Ising model on the Lieb lattice, with J₁, J₃ and h

The infinite Lieb lattice consists of the integer points (x, y) with no odd coordinate (type A) or one (type B), with metric R² = x² + y². Each site has a spin σ = ±1, and H = Σ J σᵢσⱼ − Σ h σᵢ, counting each pair once, with couplings labelled by symmetry class.

class | R² | example | pairs per site
1 | 1 | (0,0) to (1,0), A–B | 4/3
3 | 4 | (0,0) to (2,0), A–A | 2/3

Bound the ground-state energy per site, E₀, for (J₁, J₃, h) = (1, 1, 1), (2, 1, 1) and (−5, 1, 1).

With spatial averages M = ⟨σ⟩ and C = ⟨σᵢσⱼ⟩, the energy per site is E = (4/3)J₁C₁ + (2/3)J₃C₃ − (1/3)hM_A − (2/3)hM_B. An inequality that holds in every state of a small cluster can be averaged over all the cluster's symmetry images. That makes it a linear constraint on these moments in any configuration, periodic or not. Below, a, b, c, … are the values on a cluster's sites, in order, and brackets give the classes of their pairs. Each step adds a constraint that the last optimum violates, and minimizes E again. The steps were picked from a wider search, with the final certificate known.

For (1, 1, 1), E = −(1/3)M_A − (2/3)M_B + (4/3)C₁ + (2/3)C₃. Term by term, E ≥ −3 at the moments (M_A, M_B, C₁, C₃) = (1, 1, −1, −1).
On the pair a (0,0), b (1,0) [types AB; in class 1], L₁ = ⟨(1−a)(1−b)⟩ = 1 − M_A − M_B + C₁ ≥ 0. It was −2 at the last optimum; now linear programming gives E ≥ −7/3 at (−1, 1, −1, −1).
On (0,0), (2,0) [types AA; in class 3], L₂ = ⟨(1+a)(1+b)⟩ = 1 + 2M_A + C₃ ≥ 0. It was −2; now E ≥ −2 at (0, 0, −1, −1).
On the straight row a (0,0), b (1,0), c (2,0) [types ABA; ab, bc in class 1; ac in 3], ⟨(a+b+c)²⟩ = 3 + 4C₁ + 2C₃ ≥ 1, as the sum is odd, so L₃ = 1 + 2C₁ + C₃ ≥ 0. It was −2; now E ≥ −4/3 at (0, 1, 0, −1).
The certificate is E + 4/3 = (2/3)L₁ + (1/6)L₂ + (1/3)L₃ + (1/6)(1 + C₃), in which no term is negative. From above, a search of periodic cells suggests σ = −1 only where x + y ≡ 0 mod 4 (6-site √2×√2 cell). Per cell 4 of 8 and 4 of 4 pairs are antiparallel, which matches the optimum, so E₀ = −4/3.
Relative to the ordering energy (a uniformly random configuration’s energy minus this one’s), 4/3, the gap went 125%, 75%, 50%, 0, and dropping one constraint reopens it to 25% (L₁) or 50% (L₃). Dropping just L₂ costs nothing. For general couplings the multipliers are 2h/3 on L₁, h/6 on L₂, (2J₁ − h)/3 on L₃ and (4J₃ + h − 4J₁)/6 on (1 + C₃). Varying h alone, the proof holds for 0 ≤ h ≤ 2.

For (2, 1, 1), E = −(1/3)M_A − (2/3)M_B + (8/3)C₁ + (2/3)C₃. With L₁ to L₃, E ≥ −7/3 at (−1, 1, −1, 1).
The certificate is E + 7/3 = (2/3)L₁ + (1/6)L₂ + (1/2)L₃ + (1 + C₁). Take σ = −1 on type A and σ = +1 on type B. Per cell 4 of 4 and 0 of 2 pairs are antiparallel, which matches the optimum, so E₀ = −7/3.
Relative to the ordering energy, 7/3, dropping one constraint reopens the gap to 29% (L₁) or 43% (L₃). Dropping just L₂ costs nothing. As C₃ = 1 + L₃ − 2(1 + C₁), and C₃ ≤ 1 always, any configuration within ε of E₀ has 1 − 2ε ≤ C₃ ≤ 1.

For (−5, 1, 1), E = −(1/3)M_A − (2/3)M_B − (20/3)C₁ + (2/3)C₃. With L₁ to L₃, E ≥ −25/3 at (1, 1, 1, −1).
On the sites of L₂, L₄ = ⟨(1−a)(1−b)⟩ = 1 − 2M_A + C₃ ≥ 0. It was −2; now E ≥ −8 at (0, 1, 1, −1).
On the sites of L₁, L₅ = ⟨(1+a)(1−b)⟩ = 1 + M_A − M_B − C₁ ≥ 0. It was −1; now E ≥ −22/3 at (0, 0, 1, −1).
On the sites of L₃, (a−b+c)² ≥ 1 gives L₆ = 1 − 2C₁ + C₃ ≥ 0. It was −2; now E ≥ −7 at (1, 1, 1, 1).
The certificate is E + 7 = (1/6)L₄ + (1/2)L₆ + (2/3)(1 − M_B) + (17/3)(1 − C₁). Take σ = +1 everywhere. Per cell 0 of 4 and 0 of 2 pairs are antiparallel, which matches the optimum, so E₀ = −7.
Relative to the ordering energy, 7, the gap went 19%, 14%, 4.8%, 0, and dropping one constraint reopens it to 4.8% (L₆). Dropping just L₄ costs nothing. For general couplings the multipliers are h/6 on L₄, (4J₃ − h)/6 on L₆, 2h/3 on (1 − M_B) and (h − 4J₁ − 4J₃)/3 on (1 − C₁). Varying h alone, the proof holds for 0 ≤ h ≤ 4.

The searches whose results were kept took 0.3 s.